Interstitial ordering on the triangular lattice, with a hard core, V₅, V₆ and V₇

The infinite triangular lattice consists of the integer points (x, y), with metric R² = x² + xy + y². Each site has an occupation n = 0 or 1, and H = Σ V nᵢnⱼ, counting each pair once, with couplings labelled by symmetry class. No two particles may form a pair of class 1, 2, 3 or 4. The particles model guest atoms in one gallery of a layered host, ignoring any lower symmetry of the host.

class | R² | example | pairs per site
1 | 1 | (0,0) to (1,0) | 3
2 | 3 | (0,0) to (1,1) | 3
3 | 4 | (0,0) to (2,0) | 3
4 | 7 | (0,0) to (2,1) | 6
5 | 9 | (0,0) to (3,0) | 3
6 | 12 | (0,0) to (2,2) | 3
7 | 13 | (0,0) to (3,1) | 6

Bound the least energy per site E₀ at each filling θ from 0 to close packing, for (V₅, V₆, V₇) = (20, 11, 5), (3, 3, 1), (5, 1, 4), (2, 2, −1) and (20, 11, 13).

With spatial averages θ = ⟨n⟩ and P = ⟨nᵢnⱼ⟩, the energy per site is E = 3V₅P₅ + 3V₆P₆ + 6V₇P₇. An inequality that holds in every state of a small cluster can be averaged over all the cluster's symmetry images. That makes it a linear constraint on these moments in any configuration, periodic or not. Below, a, b, c, … are the values on a cluster's sites, in order, and brackets give the classes of their pairs. Coexisting domains of two structures attain the chord between their points (θ, E). Kanamori's method proves a chord to be E₀ by writing E minus the chord as a sum of nonnegative terms.

For (20, 11, 5), E = 60P₅ + 33P₆ + 30P₇. A search of periodic cells suggests these structures, with moments (θ, P₅, P₆, P₇):
I: the empty lattice; (0, 0, 0, 0); E = 0
II: particles only at (0,0), with periods (4,0), (0,4) (16-site 4×4 cell); (1/16, 0, 0, 0); E = 0
III: particles only where 3x − y ≡ 0 mod 13 (13-site √13×√13 cell); (1/13, 0, 0, 1/26); E = 15/13
IV: particles only where 3x − y ≡ 0 mod 12 (12-site cell); (1/12, 1/36, 0, 1/72); E = 25/12
V: particles only at (0,0), with periods (3,0), (0,3) (9-site 3×3 cell); (1/9, 1/9, 0, 0); E = 20/3

Chord I–II is exact, as E = 60P₅ + 33P₆ + 30P₇ ≥ 0.
On the 16-site cluster a (1,−1), b (2,−1), c (3,−1), d (0,0), e (1,0), f (2,0), g (3,0), k (−1,1), l (0,1), m (1,1), o (2,1), p (−1,2), r (0,2), s (1,2), t (2,2), u (0,3) [101 pairs excluded; as, bp, bt, cr, dg, du, gu, ko, pt in class 5; bu, ck, dt, gp in 6; at, au, cp, cu, gk, kt in 7], the integer N = a+b+c+d+e+f+g+k+l+m+o+p+r+s+t+u has ⟨N⟩ = 16θ and ⟨N²⟩ = 16θ + 18P₅ + 8P₆ + 12P₇, so (N−1)(N−2) ≥ 0 gives L₁ = 1 − 16θ + 9P₅ + 4P₆ + 6P₇ ≥ 0.
Chord II–III is exact, as E − (80θ − 5) = 5L₁ + 15P₅ + 13P₆ ≥ 0.
On the 14-site cluster a (0,−1), b (1,−1), c (2,−1), d (−1,0), e (0,0), f (1,0), g (2,0), k (−1,1), l (0,1), m (1,1), o (2,1), p (−1,2), r (0,2), s (1,2) [82 pairs excluded; ar, bs, cp, dg, ko in 5; ao, ds in 6; as, do in 7], N = a+b+c+d+e+f+g+k+l+m+o+p+r+s has ⟨N⟩ = 14θ and ⟨N²⟩ = 14θ + 10P₅ + 4P₆ + 4P₇, so (N−1)(N−2) ≥ 0 gives L₂ = 1 − 14θ + 5P₅ + 2P₆ + 2P₇ ≥ 0.
Chord III–IV is exact, as E − (145θ − 10) = (5/2)L₁ + (15/2)L₂ + 8P₆ ≥ 0.
On a (1,−1), b (2,−1), c (3,−1), d (−1,0), e (0,0), f (1,0), g (2,0), k (−1,1), l (0,1), m (1,1), o (2,1), p (−1,2), r (0,2), s (1,2), t (0,3) [90 pairs excluded; as, bp, cr, dg, et, ko in 5; bt, ck, ds in 6; at, cd, cp, ct, do, dt in 7], N = a+b+c+d+e+f+g+k+l+m+o+p+r+s+t has ⟨N⟩ = 15θ and ⟨N²⟩ = 15θ + 12P₅ + 6P₆ + 12P₇, so (N−1)(N−2) ≥ 0 gives L₃ = 1 − 15θ + 6P₅ + 3P₆ + 6P₇ ≥ 0.
Chord IV–V is exact, as E − (165θ − 35/3) = 10L₂ + (5/3)L₃ + 8P₆ ≥ 0.
On (−2,0), (1,0), (0,2) [bc excluded; ab in 5; ac in 6], (b+c−a)(b+c−a−1) ≥ 0 gives L₄ = θ − P₅ − P₆ ≥ 0.
On (0,0), (0,1), (3,1) [ab excluded; bc in 5; ac in 7], (a+b−c)(a+b−c−1) ≥ 0 gives L₅ = θ − P₅ − P₇ ≥ 0.
Also 1/9 − θ = (1/9)L₂ + (1/3)L₄ + (2/9)L₅ + (1/9)P₆, so V is close-packed.

So at chemical potential μ the ground state has θ = 1/16 for 0 < μ < 80, θ = 1/13 for 80 < μ < 145 and θ = 1/12 for 145 < μ < 165. A linear program at fixed θ also bounds E₀, starting from the range that the one-site moment leaves each term alone (Fréchet's inequalities). The table gives its bound at the θ of II, III, IV and V as larger clusters are admitted, and the worst gap there, relative to |E| = 20/3 of V.

θ | 1/16 | 1/13 | 1/12 | 1/9 | gap
each term alone (Fréchet) | 0 | 0 | 0 | 0 | 100%
plus L on ≤ 3 sites | 0 | 0 | 0 | 0 | 100%
plus L on ≤ 14 sites | 0 | 12/13 | 2 | 20/3 | 3.5%
plus L on ≤ 15 sites | 0 | 40/39 | 25/12 | 20/3 | 1.9%
plus L on ≤ 16 sites | 0 | 15/13 | 25/12 | 20/3 | 0

For (3, 3, 1), E = 9P₅ + 9P₆ + 6P₇. The candidates are:
I: θ = 0, E = 0
II: θ = 1/16, E = 0
IV: θ = 1/12, E = 1/3
V: θ = 1/9, E = 1

Chord I–II is exact, as E = 9P₅ + 9P₆ + 6P₇ ≥ 0.
Chord II–IV is exact, as E − (16θ − 1) = L₁ + 5P₆ ≥ 0.
Chord IV–V is exact, as E − (24θ − 5/3) = L₂ + (2/3)L₃ + 5P₆ ≥ 0.
So θ = 1/16 for 0 < μ < 16 and θ = 1/12 for 16 < μ < 24. At θ = 1/9 the linear program's bound, with Fréchet's inequalities always kept, drops from 1 to 7/9 without L₂. No other single L matters there.

For (5, 1, 4), E = 15P₅ + 3P₆ + 24P₇. The candidates are:
I: θ = 0, E = 0
II: θ = 1/16, E = 0
VI: particles only at (0,0), with periods (2,2), (−2,4) (12-site 2√3×2√3 cell); (1/12, 0, 1/12, 0); E = 1/4
V: θ = 1/9, E = 5/3

Chord I–II is exact, as E = 15P₅ + 3P₆ + 24P₇ ≥ 0.
Chord II–VI is exact, as E − (12θ − 3/4) = (3/4)L₁ + (33/4)P₅ + (39/2)P₇ ≥ 0.
Chord VI–V is exact, as E − (51θ − 4) = 4L₂ + 5L₄ + 16P₇ ≥ 0.
So θ = 1/16 for 0 < μ < 12 and θ = 1/12 for 12 < μ < 51. At θ = 1/9 the linear program's bound drops from 5/3 to 4/3 without L₄. No other single L matters there.

For (2, 2, −1), E = 6P₅ + 6P₆ − 6P₇. The candidates are:
I: θ = 0, E = 0
III: θ = 1/13, E = −3/13
V: θ = 1/9, E = 2/3

On a (1,−1), b (−3,0), c (0,0), d (0,1) [ac, ad, cd excluded; bc in 5; ab, bd in 7], N = a−b+c+d has ⟨N⟩ = 2θ and ⟨N²⟩ = 4θ − 2P₅ − 4P₇, so N(N−1) ≥ 0 gives L₆ = θ − P₅ − 2P₇ ≥ 0.
Chord I–III is exact, as E + 3θ = 3L₆ + 9P₅ + 6P₆ ≥ 0.
Chord III–V is exact, as E − ((105/4)θ − 9/4) = (9/4)L₂ + (21/4)L₆ + (3/2)P₆ ≥ 0.
So θ = 1/13 for −3 < μ < 105/4. At θ = 1/9 the linear program's bound drops from 2/3 to 1/3 without L₂. No other single L matters there.

For (20, 11, 13), E = 60P₅ + 33P₆ + 78P₇. The candidates are:
I: θ = 0, E = 0
II: θ = 1/16, E = 0
VII: particles only where 4x − y ≡ 0 mod 12 (12-site cell); (1/12, 1/36, 1/36, 0); E = 31/12
V: θ = 1/9, E = 20/3

Chord I–II is exact, as E = 60P₅ + 33P₆ + 78P₇ ≥ 0.
On a (0,−1), b (1,−1), c (2,−1), d (3,−1), e (−1,0), f (0,0), g (1,0), k (2,0), l (3,0), m (−1,1), o (0,1), p (1,1), r (2,1), s (−1,2), t (0,2), u (1,2), v (2,2), w (−1,3), β (0,3), add these lines, whose means follow the arrows:
  −(l + β) − 2(b + c + d + f + g + k + m + o + p + r + s + t + u + v + w) → −32θ
  2(bu + cs + cv + dt + kw + mr + sv) + fl + fβ → 16P₅
  2(bw + dm + fv) + cβ + ls → 8P₆
  2(bv + cw + ds + dβ + lw + mv) + al + bβ + eβ + lm → 16P₇
  2dw − (aβ + el) → 0, in a further class 8, with R² = 16
Over 72 allowed states the least sum is −2, so L₇ = 1 − 16θ + 8P₅ + 4P₆ + 8P₇ ≥ 0.
On a (2,−2), b (3,−2), c (0,−1), d (1,−1), e (2,−1), f (3,−1), g (−1,0), k (0,0), l (1,0), m (2,0), o (3,0), p (−1,1), r (0,1), s (1,1), t (2,1), u (−1,2), v (0,2), w (1,2), β (2,2), γ (0,3), add:
  −(b + d + e + f + g + k + l + m + o + p + r + s + t + u + v + w) → −16θ
  br + dw + eu + fv + gm + ko + pt → 7P₅
  bg + bw + fp + gw + ou → 5P₆
  au + bp + bv + co + fg + fu + fγ + gt + op + pβ → 10P₇
  bu + go − (aβ + cγ) → 0, in class 8
Over 84 allowed states the least sum is −1, so L₈ = 1 − 16θ + 7P₅ + 5P₆ + 10P₇ ≥ 0.
Chord II–VII is exact, as E − (124θ − 31/4) = (23/4)L₇ + 2L₈ + 12P₇ ≥ 0.
Chord VII–V is exact, as E − (147θ − 29/3) = (23/3)L₃ + 2L₈ + 12P₇ ≥ 0.
So θ = 1/16 for 0 < μ < 124 and θ = 1/12 for 124 < μ < 147.

The searches whose results were kept took 0.3 s, with candidate clusters and inequalities already listed.